Bottom of the lowest band, from local energies, in a rhombohedral lattice with space group R3̄c

A particle in the infinite continuum has H = −∇² + V, where

V = −0.6 C₁ − 0.8 C₂
C₁ = cos(x − 2z) + cos(y + 2z) + cos(x − y + 2z)
C₂ = [sin(2x − y) − sin(x − 2y) − sin(x + y)] sin 3z

The coordinates are the phases bᵢ·r of the conventional cell's reciprocal basis, so ∇² = ∂x² + ∂x∂y + ∂y² + 0.25∂z², with energies in units of ħ²b₁²/2m. Reciprocal vectors G = (h, j, l) have integer entries with j + l − h divisible by 3, and |G|² = h² + hj + j² + 0.25l². Bound the least energy E₀, which is measured from V's mean.

Bounds are rounded outwards (lower ones down, upper ones up). Percentages come from the printed numbers.

Term by term V ≥ −(0.6×3 + 0.8×3) = −4.2, and subdividing the cell proves V ≥ v = −2.19. To improve on E₀ ≥ −2.19, write H = (∇ + ∇S)†·(∇ + ∇S) + ε, with S real and periodic. Here ε = V + ∇²S − |∇S|² is the local energy of exp(−S). The first term is nonnegative and annihilates exp(−S), so min ε ≤ E₀ ≤ max ε (Barta).

Build S from C₁ and C₂. Each symmetrized wave C below has −∇²C = tC, so its coefficient in ∇Cᵢ·∇Cⱼ is that in CᵢCⱼ times (tᵢ + tⱼ − t)/2.

wave | t | size at most
C₁ | 2 | 3
C₂ | 5.25 | 3
C₃ = cos(2x − y) + cos(x − 2y) + cos(x + y) | 3 | 3
C₄ = cos(x + 4z) + cos(y − 4z) + cos(x − y − 4z) | 5 | 3
C₅ = cos(3x − 2y − z) − cos(3x − y + z) − cos(2x − 3y − z) + cos(2x + y + z) + cos(x − 3y + z) − cos(x + 2y − z) | 7.25 | 6
C₆ = cos(2x − 4z) + cos(2y + 4z) + cos(2x − 2y + 4z) | 8 | 3
C₇ = cos 3x + cos 3y + cos(3x − 3y) | 9 | 3
C₈ = cos 6z | 9 | 1
C₉ = cos(4x − 2y) + cos(2x − 4y) + cos(2x + 2y) | 12 | 3
C₁₀ = [cos(2x − y) + cos(x − 2y) + cos(x + y)] cos 6z | 12 | 3
C₁₁ = cos(3x − 2y + 5z) − cos(3x − y − 5z) − cos(2x − 3y + 5z) + cos(2x + y − 5z) + cos(x − 3y − 5z) − cos(x + 2y + 5z) | 13.25 | 6
C₁₂ = cos(3x + 6z) + cos(3y − 6z) + cos(3x − 3y − 6z) | 18 | 3
C₁₃ = cos(3x − 6z) + cos(3y + 6z) + cos(3x − 3y + 6z) | 18 | 3
C₁₄ = [cos(4x − 2y) + cos(2x − 4y) + cos(2x + 2y)] cos 6z | 21 | 3

C₁² = 3/2 + C₃ + C₄ + (1/2) C₆, so |∇C₁|² = 3 + (1/2) C₃ − (1/2) C₄ − C₆
C₁C₂ = (1/4) C₅ − (1/4) C₁₁, so ∇C₁·∇C₂ = (3/4) C₁₁
C₂² = 3/4 − (1/2) C₃ + (1/2) C₇ − (3/4) C₈ − (1/4) C₉ + (1/2) C₁₀ − (1/4) C₁₂ − (1/4) C₁₃ + (1/4) C₁₄, so |∇C₂|² = 63/16 − (15/8) C₃ + (3/8) C₇ − (9/16) C₈ + (3/16) C₉ − (3/8) C₁₀ + (15/16) C₁₂ + (15/16) C₁₃ − (21/16) C₁₄

For S = s₁C₁ + s₂C₂, ε has mean −3 s₁² − 3.9375 s₂², and its terms include C₁ times −0.6 − 2 s₁ and C₂ times −0.8 − 5.25 s₂.

The coefficients −0.3 and −16/105 would make ∇²S cancel V. Tuned for a term-by-term estimate, S = −0.29 C₁ − 0.15 C₂ gives
ε = −0.34089375 − 0.02 C₁ − 0.0125 C₂ + 0.0001375 C₃ + 0.04205 C₄ + 0.0841 C₆ − 0.0084375 C₇ + 0.01265625 C₈ − 0.00421875 C₉ + 0.0084375 C₁₀ − 0.06525 C₁₁ − 0.02109375 C₁₂ − 0.02109375 C₁₃ + 0.02953125 C₁₄.
The waves add up to at most 1.1590 in size, so E₀ ≥ −1.500.

Tuned for the true minimum, S = −0.22 C₁ − 0.13 C₂ gives
ε = −0.21174375 − 0.16 C₁ − 0.1175 C₂ + 0.0074875 C₃ + 0.0242 C₄ + 0.0484 C₆ − 0.0063375 C₇ + 0.00950625 C₈ − 0.00316875 C₉ + 0.0063375 C₁₀ − 0.0429 C₁₁ − 0.01584375 C₁₂ − 0.01584375 C₁₃ + 0.02218125 C₁₄.
Subdivision proves −0.568 ≤ ε ≤ 0.49 everywhere.

Since min ε is concave in S, it can be maximized numerically, and then proved by subdivision. The listed waves join S in order of their terms' sizes in the last ε above. The shortfall is measured from the upper end of −0.3351 ≤ E₀ ≤ −0.3350, which Ritz's method and a Schur complement give in 549 fully symmetric functions (the ground state is positive, so it has that symmetry).

waves in S | rounded coefficients of C₁, C₂ | E₀ ≥ | relative shortfall | time
C₁ and C₂ | −0.22, −0.13 | −0.568 | 70% | 0.5 s
+ C₆, C₁₁ | −0.25, −0.14 | −0.469 | 40% | 1.8 s
+ C₄, C₁₂, C₁₄ | −0.27, −0.14 | −0.408 | 22% | 0.8 s
+ C₃, C₅, C₇, C₈, C₉, C₁₀, C₁₃ | −0.27, −0.15 | −0.373 | 11% | 0.9 s

Add one wave to C₁ and C₂ and optimize again, for six of the twelve others. C₄ with a rounded coefficient of 0.0032 gives E₀ ≥ −0.525 (removing 18% of the shortfall), C₆ with 0.0029 gives −0.520 (21%), C₁₂ with 0.00065 gives −0.532 (15%), C₁₃ with 0.00076 gives −0.526 (18%) and C₁₄ with 0.00077 gives −0.521 (20%). C₁₁ removes little or nothing.

Second-order perturbation theory gives −0.6²×(3/2)/2 − 0.8²×(3/4)/5.25 ≈ −0.36143, which is provably too low, by about 7.9% of |E₀|.